Two electrons and a fixed charge of −0.5 in a trap, lowest ¹Pᵉ state: a lower bound from the local energy, built term by term

Electrons 1 and 2 move around a fixed centre of charge −0.5. Their distances from it are a and b, and from each other u, and ∇ acts on the coordinates of both. A harmonic trap of frequency 3 pulls both towards the centre. E is the lowest level with orbital angular momentum 1 and even parity whose spatial wave function is symmetric in 1 and 2. In atomic units
  H = −∇²/2 + V, with V = 1/(2a) + 1/(2b) + 1/u + 9a²/2 + 9b²/2.
A large variational calculation gives E ≈ 22.9427 (computed). The task is to prove a lower bound without a basis set.

Use Hylleraas's coordinates s = a + b, t = a − b and u. Let p = ab, and let c = (a² + b² − u²)/(2ab) be the cosine of the angle at the centre. So V = 1/u + s/(2p) + 9s²/4 + 9t²/4, and the configurations are |t| ≤ u ≤ s. The Cartesian coordinates x₁, y₁, x₂, y₂ are measured from the centre. The lowest state with angular momentum 0 about the z axis is unique and has no nodes beyond those that its symmetry forces, so it is χ times a function of s, t and u that is even in t, where χ = (x₁y₂ − y₁x₂)st. As ∇²χ = 0, ∇²(χf) = χΔf, where Δf = ∇²f + 2∇χ·∇f/χ. Then
  |∇s|² = 2, |∇t|² = 2, |∇u|² = 2, ∇s·∇t = 0, ∇s·∇u = s(1 − c)/u, ∇t·∇u = t(1 + c)/u, Δs = 4/s + 4s/p, Δt = 4/t − 4t/p, Δu = 12/u.

The local energy of φ = χ exp(−S) is
  W = Hφ/φ = V + ΔS/2 − |∇S|²/2.
For any state ψ of this form, integration by parts gives ⟨ψ|H − W|ψ⟩ = ∫|∇ψ − ψ∇φ/φ|²/2 ≥ 0, so E ≥ inf W (Barta's inequality). Here S must be finite inside the region. It may have cusps, but no kink across a surface, which would add a delta function to W. W is concave in the coefficients of S, so optimizing them is a convex problem with one constraint for each configuration, and only a few constraints are active. Adding a multiple of f to S changes W at the rate Δf/2 − ∇S·∇f. It can raise the best bound by at most its coefficient times the sum of these rates, weighted by the active constraints' Lagrange multipliers. Limits are for ε → 0⁺. Where W diverges, the constraint is that its leading coefficient is not negative, and the rates are those of that coefficient. The rates use the printed coefficients. Multipliers and optimized values are only computed. The multipliers add up to 1, apart from those where W diverges, and negligible ones are left out. “Proved” means that W ≥ the bound, with its denominators cleared, was verified rigorously for all configurations by Bernstein subdivision. Proved bounds are rounded down, and the gaps and their percentages come from the bounds and E as printed.

Start with S = αs + βu + γ(a² + b²), for which
  W = 2α/s + (6β + 1)/u + 10γ − β² + 2γa/s + 2γa/t + 2γb/s − 2γb/t + (4α + 1)s/(2p) + 9s²/4 + 9t²/4 − (α + γa + γb)² − (γa − γb)² − βs(1 − c)(α + γa + γb)/u − βt(1 + c)(γa − γb)/u.
With γ = 1.5, β = −0.08 and α = −0.1, E ≥ 22.772 is proved, which leaves a gap of 0.17 to the computed E.
At the optimum, the active constraints are:
  (1) s = 1.88, t = 0, u = 1.47 (103° apart as seen from the centre): multiplier 1
  (2) s = 1/ε, t = 0, u = 1/ε (both far away, in line on opposite sides of the centre): ε²W → 9/4 − γ², multiplier 1.3

Each new term comes from a scan of simple ones, with constants sized from the variational wave function. Every candidate in turn is added, with all the coefficients roughly optimized, and one is picked by how much of the gap it closes, with a penalty for a long Δf. The other candidates shown are sampled afterwards, favouring those that gain, but leaving out any that beat it or nearly tie. Pairs of the candidates shown are tried too, though some may be skipped. A pair is kept only if it looks clearly better than those tried that include the term picked and have no tiny coefficient. The search also tries dropping a term that it added earlier, or changing any constant in it. These tries are reported only when they are adopted.

Round 1. About 90 candidates are tried for a term δf, including these:
  f = ln(1 + a) + ln(1 + b), Δf = 4/(a(1 + a)) + 2/(s(1 + a)) + 2/(t(1 + a)) − 1/(1 + a)² + 4/(b(1 + b)) + 2/(s(1 + b)) − 2/(t(1 + b)) − 1/(1 + b)².
  f = ln(2 + s − u), Δf = 4/(s(2 + s − u)) − 12/(u(2 + s − u)) + 4s/(p(2 + s − u)) − 4/(2 + s − u)² + 2s(1 − c)/(u(2 + s − u)²).
  f = t²/(0.5 + s), Δf = 12/(0.5 + s) − 8t²/(p(0.5 + s)) − 4t²/(s(0.5 + s)²) − 4st²/(p(0.5 + s)²) + 4t²/(0.5 + s)³.
  f = t²/(2 + s²), Δf = 12/(2 + s²) − 8t²/(p(2 + s²)) − 12t²/(2 + s²)² − 8s²t²/(p(2 + s²)²) + 16s²t²/(2 + s²)³.
  f = u³/(5 + s)³, Δf = 48u/(5 + s)³ − 18su(1 − c)/(5 + s)⁴ − 12u³/(s(5 + s)⁴) − 12su³/(p(5 + s)⁴) + 24u³/(5 + s)⁵.
  f = u/(5 + s), Δf = 12/(u(5 + s)) − 2s(1 − c)/(u(5 + s)²) − 4u/(s(5 + s)²) − 4su/(p(5 + s)²) + 4u/(5 + s)³.
With all the coefficients optimized again:
  f | rates at (1), (2) | weighted sum | best δ | bound
  ln(1 + a) + ln(1 + b) | −0.53, 0 | −0.53 | −0.33 | 22.896
  ln(2 + s − u) | −0.068, 0 | −0.068 | −0.060 | 22.778
  t²/(0.5 + s) | 2.5, 0 | 2.5 | 0.045 | 22.882
  t²/(2 + s²) | 1.1, 0 | 1.1 | 0.11 | 22.885
  u³/(5 + s)³ | 0.016, 0 | 0.016 | 0.93 | 22.786
  u/(5 + s) | −0.026, 0 | −0.026 | −1.4 | 22.806
Keep ln(1 + a) + ln(1 + b), so that S = αs + βu + γ(a² + b²) + δ(ln(1 + a) + ln(1 + b)).
With δ = −0.32, γ = 1.49, β = −0.076 and α = 0.073, E ≥ 22.895 is proved, which leaves a gap of 0.048.
At the optimum, the active constraints are:
  (1) s = 1.4, t = 0.1, u = 1.4 (in line on opposite sides of the centre): multiplier 0.55
  (2) s = 2.96, t = 0, u = 1.59 (65° apart as seen from the centre): multiplier 0.43
  (3) s = 1.2, t = 1, u = 1.2 (in line on opposite sides of the centre): multiplier 0.02

Round 2. About 80 candidates are tried for a term ηf, including these:
  f = ln(2 + s − u).
  f = u²/(0.5 + s)², Δf = 28/(0.5 + s)² − 8s(1 − c)/(0.5 + s)³ − 8u²/(s(0.5 + s)³) − 8su²/(p(0.5 + s)³) + 12u²/(0.5 + s)⁴.
  f = t²/(5 + s²), Δf = 12/(5 + s²) − 8t²/(p(5 + s²)) − 12t²/(5 + s²)² − 8s²t²/(p(5 + s²)²) + 16s²t²/(5 + s²)³.
  f = u²/(2 + s)², Δf = 28/(2 + s)² − 8s(1 − c)/(2 + s)³ − 8u²/(s(2 + s)³) − 8su²/(p(2 + s)³) + 12u²/(2 + s)⁴.
With all the coefficients optimized again:
  f | rates at (1), (2), (3) | weighted sum | best η | bound
  ln(2 + s − u) | 1.4, −1.4, 9.2 | 0.35 | 0.063 | 22.9125
  u²/(0.5 + s)² | −1.7, 0.55, −11 | −0.92 | −0.027 | 22.9107
  t²/(5 + s²) | 0.84, 0.44, −6.9 | 0.51 | 0.038 | 22.9118
  u²/(2 + s)² | −0.24, 0.17, −1.4 | −0.087 | −0.074 | 22.8985
Keep ln(2 + s − u), so that S = αs + βu + γ(a² + b²) + δ(ln(1 + a) + ln(1 + b)) + η ln(2 + s − u).
With η = 0.06, δ = −0.3, γ = 1.4966, β = −0.055 and α = 0.0263, E ≥ 22.912 is proved, which leaves a gap of 0.031.
At the optimum, the active constraints are:
  (1) s = 2.4, t = 0, u = 1.6 (84° apart as seen from the centre): multiplier 0.42
  (2) s = 2.08, t = 1.07, u = 1.51 (73° apart as seen from the centre): multiplier 0.41
  (3) s = 1.1, t = 0, u = 1.1 (in line on opposite sides of the centre): multiplier 0.17

Round 3. About 80 candidates are tried for a term ζf, including these:
  f = u²/(2 + s)².
  f = u²/s, Δf = 4(6 + c)/s − 4u²/(sp).
  f = t²/(1 + u²), Δf = 12/(1 + u²) − 8t²/(p(1 + u²)) − 4t²(9 + 2c)/(1 + u²)² + 16t²u²/(1 + u²)³.
  f = u/(2 + s)², Δf = 12/(u(2 + s)²) − 4s(1 − c)/(u(2 + s)³) − 8u/(s(2 + s)³) − 8su/(p(2 + s)³) + 12u/(2 + s)⁴.
  f = t²/(2 + t²), Δf = 12/(2 + t²) − 8t²/(p(2 + t²)) − 28t²/(2 + t²)² + 8t⁴/(p(2 + t²)²) + 16t⁴/(2 + t²)³.
  f = ln(1 + u²), Δf = 28/(1 + u²) − 8u²/(1 + u²)².
With all the coefficients optimized again:
  f | rates at (1), (2), (3) | weighted sum | best ζ | bound
  u²/(2 + s)² | 0.082, 0.0065, 0.081 | 0.051 | 0.27 | 22.919
  u²/s | 0.66, 0.18, −1.0 | 0.18 | 0.041 | 22.919
  t²/(1 + u²) | 1.7, −2.1, 2.7 | 0.31 | 0.0037 | 22.913
  u/(2 + s)² | 0.057, −0.027, −0.25 | −0.030 | −0.042 | 22.913
  t²/(2 + t²) | 3, −1.9, 3 | 0.99 | 0.00075 | 22.913
  ln(1 + u²) | −0.94, −0.53, 2.5 | −0.19 | −0.059 | 22.921
Keep ln(1 + u²), so that S = αs + βu + γ(a² + b²) + δ(ln(1 + a) + ln(1 + b)) + η ln(2 + s − u) + ζ ln(1 + u²).
With ζ = −0.06, η = 0.11, δ = −0.3, γ = 1.496, β = 0.017 and α = 0.0094, E ≥ 22.92 is proved, which leaves a gap of 0.023.
At the optimum, the active constraints are:
  (1) s = 2.01, t = 0.66, u = 1.43 (84° apart as seen from the centre): multiplier 0.62
  (2) s = 2.95, t = 0, u = 2.16 (94° apart as seen from the centre): multiplier 0.23
  (3) s = 0.9, t = 0, u = 0.9 (in line on opposite sides of the centre): multiplier 0.15

Round 4. About 80 candidates are tried for a term κf, including these:
  f = ln(0.5 + s − u), Δf = 4/(s(0.5 + s − u)) − 12/(u(0.5 + s − u)) + 4s/(p(0.5 + s − u)) − 4/(0.5 + s − u)² + 2s(1 − c)/(u(0.5 + s − u)²).
  f = u²/(5 + s²), Δf = 28/(5 + s²) − 8s²(1 − c)/(5 + s²)² − 12u²/(5 + s²)² − 8s²u²/(p(5 + s²)²) + 16s²u²/(5 + s²)³.
  f = u²/(2 + s)².
  f = t²/(2 + t²).
  f = ln(2 + u), Δf = 12/(u(2 + u)) − 2/(2 + u)².
  f = ln(1 + s + u), Δf = 4/(s(1 + s + u)) + 12/(u(1 + s + u)) + 4s/(p(1 + s + u)) − 4/(1 + s + u)² − 2s(1 − c)/(u(1 + s + u)²).
With all the coefficients optimized again:
  f | rates at (1), (2), (3) | weighted sum | best κ | bound
  ln(0.5 + s − u) | −1.05, −1.68, 8.89 | 0.30 | 0.0092 | 22.9216
  u²/(5 + s²) | 0.17, −0.30, 1.1 | 0.20 | 0.061 | 22.9324
  u²/(2 + s)² | 0.11, −0.18, 0.37 | 0.082 | 0.19 | 22.9327
  t²/(2 + t²) | 0.0059, 3, 3 | 1.1 | 0.0085 | 22.9259
  ln(2 + u) | −0.0279, −0.885, 1.42 | −0.0078 | −0.067 | 22.9209
  ln(1 + s + u) | −0.18, −1.5, 4.3 | 0.19 | 0.034 | 22.9249
Keep u²/(2 + s)², so that S = αs + βu + γ(a² + b²) + δ(ln(1 + a) + ln(1 + b)) + η ln(2 + s − u) + ζ ln(1 + u²) + κu²/(2 + s)².
With κ = 0.2, ζ = −0.074, η = 0.12, δ = −0.293, γ = 1.4973, β = −0.0027 and α = 0.0128, E ≥ 22.9323 is proved, which leaves a gap of 0.010.
At the optimum, the active constraints are:
  (1) s = 2.02, t = 0, u = 1.35 (84° apart as seen from the centre): multiplier 0.75
  (2) s = 1.22, t = 0, u = 1.22 (in line on opposite sides of the centre): multiplier 0.11
  (3) s = 2.7, t = 0, u = 2.3 (117° apart as seen from the centre): multiplier 0.07
  (4) s = 3.17, t = 2.89, u = 2.89 (in line on the same side of the centre): multiplier 0.06
  (5) s = 2.51, t = 1.24, u = 2.18 (110° apart as seen from the centre): multiplier 0.01

Round 5. Try other constants in the term ln(1 + u²), written as ln(k + u²):
  k = 0.2: 22.9327
  k = 0.5: 22.9361
  k = 3: 22.9191
  k = 5: 22.9191
Keep k = 0.5, so that S = αs + βu + γ(a² + b²) + δ(ln(1 + a) + ln(1 + b)) + η ln(2 + s − u) + ζ ln(0.5 + u²) + κu²/(2 + s)².
With κ = 0.214, ζ = −0.042, η = 0.134, δ = −0.29, γ = 1.498, β = −0.025 and α = 0.0054, E ≥ 22.9358 is proved, which leaves a gap of 0.0069.
At the optimum, the active constraints are:
  (1) s = 2.18, t = 0.93, u = 1.77 (100° apart as seen from the centre): multiplier 0.68
  (2) s = 1.95, t = 0, u = 1.04 (64° apart as seen from the centre): multiplier 0.27
  (3) s = 0.76, t = 0, u = 0.76 (in line on opposite sides of the centre): multiplier 0.05
  (4) s = 4 + ε, t = 4, u = 4 (electron 2 at the centre, in line on the same side of the centre): εW → 4α + 4δ + 2η − 16κ/27 + 1, multiplier 0.023

Round 6. About 60 candidates are tried for a term νf, including these:
  f = u²/(0.5 + s)².
  f = t²/(5 + s)³, Δf = 12/(5 + s)³ − 8t²/(p(5 + s)³) − 12t²/(s(5 + s)⁴) − 12st²/(p(5 + s)⁴) + 24t²/(5 + s)⁵.
  f = 1/(3 + s + u), Δf = −4/(s(3 + s + u)²) − 12/(u(3 + s + u)²) − 4s/(p(3 + s + u)²) + 8/(3 + s + u)³ + 4s(1 − c)/(u(3 + s + u)³).
  f = t²/(2 + s²).
  f = 1/(1 + s + u), Δf = −4/(s(1 + s + u)²) − 12/(u(1 + s + u)²) − 4s/(p(1 + s + u)²) + 8/(1 + s + u)³ + 4s(1 − c)/(u(1 + s + u)³).
  f = st²/(s² + t²), Δf = 4(3s² − t²)(s² + 2st − t²)(s² − 2st − t²)/(s(s² + t²)²(s² − t²)).
  f = t²/(2 + s)³, Δf = 12/(2 + s)³ − 8t²/(p(2 + s)³) − 12t²/(s(2 + s)⁴) − 12st²/(p(2 + s)⁴) + 24t²/(2 + s)⁵.
With all the coefficients optimized again:
  f | rates at (1), (2), (3), (4) | weighted sum | best ν | bound
  u²/(0.5 + s)² | −0.422, 1.30, −1.11, −1.40 | −0.024 | −0.0079 | 22.9363
  t²/(5 + s)³ | −0.0062, 0.018, 0.031, −0.073 | 0.00052 | 1.4 | 22.9366
  1/(3 + s + u) | 0.071, −0.043, −0.77, −0.033 | −0.0026 | −0.080 | 22.9362
  t²/(2 + s²) | −0.28, 1.0, 2.3, −3.4 | 0.12 | 0.029 | 22.9381
  1/(1 + s + u) | 0.16, −0.064, −2.3, −0.049 | −0.025 | −0.031 | 22.9365
  st²/(s² + t²) | −1.2, 3.1, 7.9, −2 | 0.37 | 0.0033 | 22.9369
  t²/(2 + s)³ | −0.023, 0.097, 0.29, −0.30 | 0.018 | 0.24 | 22.9388
Keep t²/(2 + s)³, so that S = αs + βu + γ(a² + b²) + δ(ln(1 + a) + ln(1 + b)) + η ln(2 + s − u) + ζ ln(0.5 + u²) + κu²/(2 + s)² + νt²/(2 + s)³.
With ν = 0.24, κ = 0.017, ζ = −0.058, η = 0.024, δ = −0.233, γ = 1.4986, β = −0.0146 and α = 0.0058, E ≥ 22.9387 is proved, which leaves a gap of 0.0040.
At the optimum, the active constraints are:
  (1) s = 2.16, t = 1.06, u = 1.85 (107° apart as seen from the centre): multiplier 0.43
  (2) s = 2.04, t = 0, u = 1.1 (65° apart as seen from the centre): multiplier 0.29
  (3) s = 1.48, t = 0.65, u = 1.13 (88° apart as seen from the centre): multiplier 0.17
  (4) s = 2.8, t = 0, u = 2.1 (97° apart as seen from the centre): multiplier 0.09
  (5) s = 0.9, t = 0, u = 0.9 (in line on opposite sides of the centre): multiplier 0.02

Round 7. The term u²/(2 + s)² now adds little, as the others alone can reach 22.9388.
Drop it, so that S = αs + βu + γ(a² + b²) + δ(ln(1 + a) + ln(1 + b)) + η ln(2 + s − u) + ζ ln(0.5 + u²) + νt²/(2 + s)³.
With ν = 0.26, ζ = −0.059, η = 0.011, δ = −0.224, γ = 1.499, β = −0.0153 and α = 0.0044, E ≥ 22.9386 is proved, which leaves a gap of 0.0041.
At the optimum, the active constraints are:
  (1) s = 2.28, t = 1.02, u = 1.94 (108° apart as seen from the centre): multiplier 0.41
  (2) s = 2.11, t = 0, u = 1.12 (64° apart as seen from the centre): multiplier 0.28
  (3) s = 1.46, t = 0.66, u = 1.16 (94° apart as seen from the centre): multiplier 0.26
  (4) s = 2.8, t = 0, u = 2.1 (97° apart as seen from the centre): multiplier 0.05

Round 8. About 55 candidates are tried for a term κf, including these:
  f = t²/u, Δf = −4t²(3 + c)/u³ + 12/u − 8t²/(up).
  f = u³/s, Δf = 6u(7 + c)/s − 4u³/(sp).
  f = t⁴/(0.5 + s)⁴, Δf = 40t²/(0.5 + s)⁴ − 16t⁴/(p(0.5 + s)⁴) − 16t⁴/(s(0.5 + s)⁵) − 16st⁴/(p(0.5 + s)⁵) + 40t⁴/(0.5 + s)⁶.
  f = ln(0.5 + u), Δf = 12/(u(0.5 + u)) − 2/(0.5 + u)².
  f = ln(0.5 + s − u).
The rates are left out, because not all their weighted sums are reliable.
With all the coefficients optimized again:
  f | best κ | bound
  t²/u | 0.00078 | 22.9392
  u³/s | no gain (meaning under about 1% of what is left to gain)
  t⁴/(0.5 + s)⁴ | 0.0018 | 22.9388
  ln(0.5 + u) | −0.040 | 22.9396
  ln(0.5 + s − u) | −0.00056 | 22.9388
Keep ln(0.5 + u), so that S = αs + βu + γ(a² + b²) + δ(ln(1 + a) + ln(1 + b)) + η ln(2 + s − u) + ζ ln(0.5 + u²) + νt²/(2 + s)³ + κ ln(0.5 + u).
With κ = −0.04, ν = 0.275, ζ = −0.04, η = 0.016, δ = −0.226, γ = 1.4983, β = −0.0147 and α = 0.0049, E ≥ 22.9395 is proved, which leaves a gap of 0.0032.

In all, S = 0.0049s − 0.0147u + 1.4983(a² + b²) − 0.226(ln(1 + a) + ln(1 + b)) + 0.016 ln(2 + s − u) − 0.04 ln(0.5 + u²) + 0.275t²/(2 + s)³ − 0.04 ln(0.5 + u)
gives E ≥ 22.9395. The gap is 1.9% of the first one. Optimized, all the terms give 22.9396, and leaving out one that was added earlier would give:
  without ln(1 + a) + ln(1 + b): 22.915
  without ln(2 + s − u): 22.9371
  without ln(0.5 + u²): 22.9243
  without t²/(2 + s)³: 22.920